Spectral gap of a quantum graph with eleven vertices and eleven wires

The wires are AB, AC, AD, EG, EH, GJ, HK of length 1; CE, CI, EF, GH of length 3. The Hamiltonian is −d²/dx², with ψ continuous and outgoing slopes that add up to zero at each vertex, so λ₁ = 0. Bound the gap λ₂. Does deleting a wire raise it or lower it?

Bounds are rounded outwards (lower ones down, upper ones up). Percentages and ratios come from the printed bounds.

Cutting AB, AC, AD, CE, CI, EF, GJ or HK disconnects the graph, so rearrangement compares it only with an interval of the same length 19 (Nicaise): λ₂ ≥ π²/361 ≥ 0.0273.

From above, take ψ linear on each wire, with A = 6, B = 6, C = 5, D = 6, E = −3, F = −4, G = −4, H = −4, I = 7, J = −4, K = −4.

wire | ℓ | ∫ψ′² | ∫ψ | ∫ψ²
AB | 1 | 0 | 6 | 36
AC | 1 | 1 | 11/2 | 91/3
AD | 1 | 0 | 6 | 36
CE | 3 | 64/3 | 3 | 19
CI | 3 | 4/3 | 18 | 109
EF | 3 | 1/3 | −21/2 | 37
EG | 1 | 1 | −7/2 | 37/3
EH | 1 | 1 | −7/2 | 37/3
GH | 3 | 0 | −12 | 48
GJ | 1 | 0 | −4 | 16
HK | 1 | 0 | −4 | 16
all | 19 | 26 | 1 | 372

With its mean removed, λ₂ ≤ 26/(372 − 1²/19) = 494/7067 ≤ 0.06991.

On all such functions, ∫ψ′² − 0.069∫ψ² has the diagonal (2.931, 0.977, 1.506, 0.977, 2.483, 0.2643, 2.218, 2.218, 0.2643, 0.977, 0.977) and the off-diagonals −1.0115 for ℓ = 1 and −0.3678 for ℓ = 3. Of its pivots 2.93, 0.628, 0.963, 0.127, 2.00, 0.197, 1.53, 0.808, −0.807, 0.293, 0.0079, one is negative, so these functions' gap exceeds 0.069. The rest of a general ψ vanishes at the vertices, adds its energy without a cross term, and costs at least π²/9. By Cauchy–Schwarz, 1/λ₂ ≤ 1/0.069 + 9/π², so λ₂ ≥ 0.06491. Dividing the wires into equal elements, the same two arguments give:

length | nodes | lower | upper | width/upper | time
1 | 19 | 0.06718 | 0.06765 | 0.69% | 3 ms
1/2 | 38 | 0.06724 | 0.06737 | 0.19% | 3 ms
1/4 | 76 | 0.067260 | 0.067290 | 0.045% | 7 ms
1/8 | 152 | 0.0672646 | 0.0672718 | 0.011% | 20 ms

On a wire of length ℓ, a solution of energy k² is fixed by its end values, which allows an exact count. The number of levels below k² is Σ⌊kℓ/π⌋ plus the number of negative Gaussian pivots of the vertex matrix with diagonal Σ cot kℓ and off-diagonals −1/sin kℓ.

Here every kℓ is below π, so only the pivots count.

k | pivots, A to K | count
0.25935 | 11.3, 2.42, 3.71, 0.499, 7.73, 0.752, 5.90, 3.08, −3.14, 1.12, 0.00032 | 1
0.25936 | 11.3, 2.42, 3.71, 0.499, 7.73, 0.752, 5.90, 3.08, −3.14, 1.12, −0.00016 | 2

The count alone gives 0.0672624 ≤ λ₂ ≤ 0.0672677, and its lower bound is 2.5 times the first one. The elements' best lower bound is sharper, so in all 0.0672646 ≤ λ₂ ≤ 0.0672677.

Deleting a wire removes both a connection and some length. The same count is repeated for each wire that lies on a loop.

deleted | trial ψ at its vertices | new λ₂ ≥ | new λ₂ ≤ | change of midpoint
EG | −3, −4 | 0.060219 | 0.060220 | −10%
EH | −3, −4 | 0.060219 | 0.060220 | −10%
GH | −4, −4 | 0.077989 | 0.077990 | +16%

Among these, the largest rise is 16%, for GH, and the largest fall is 10%, for EG or EH.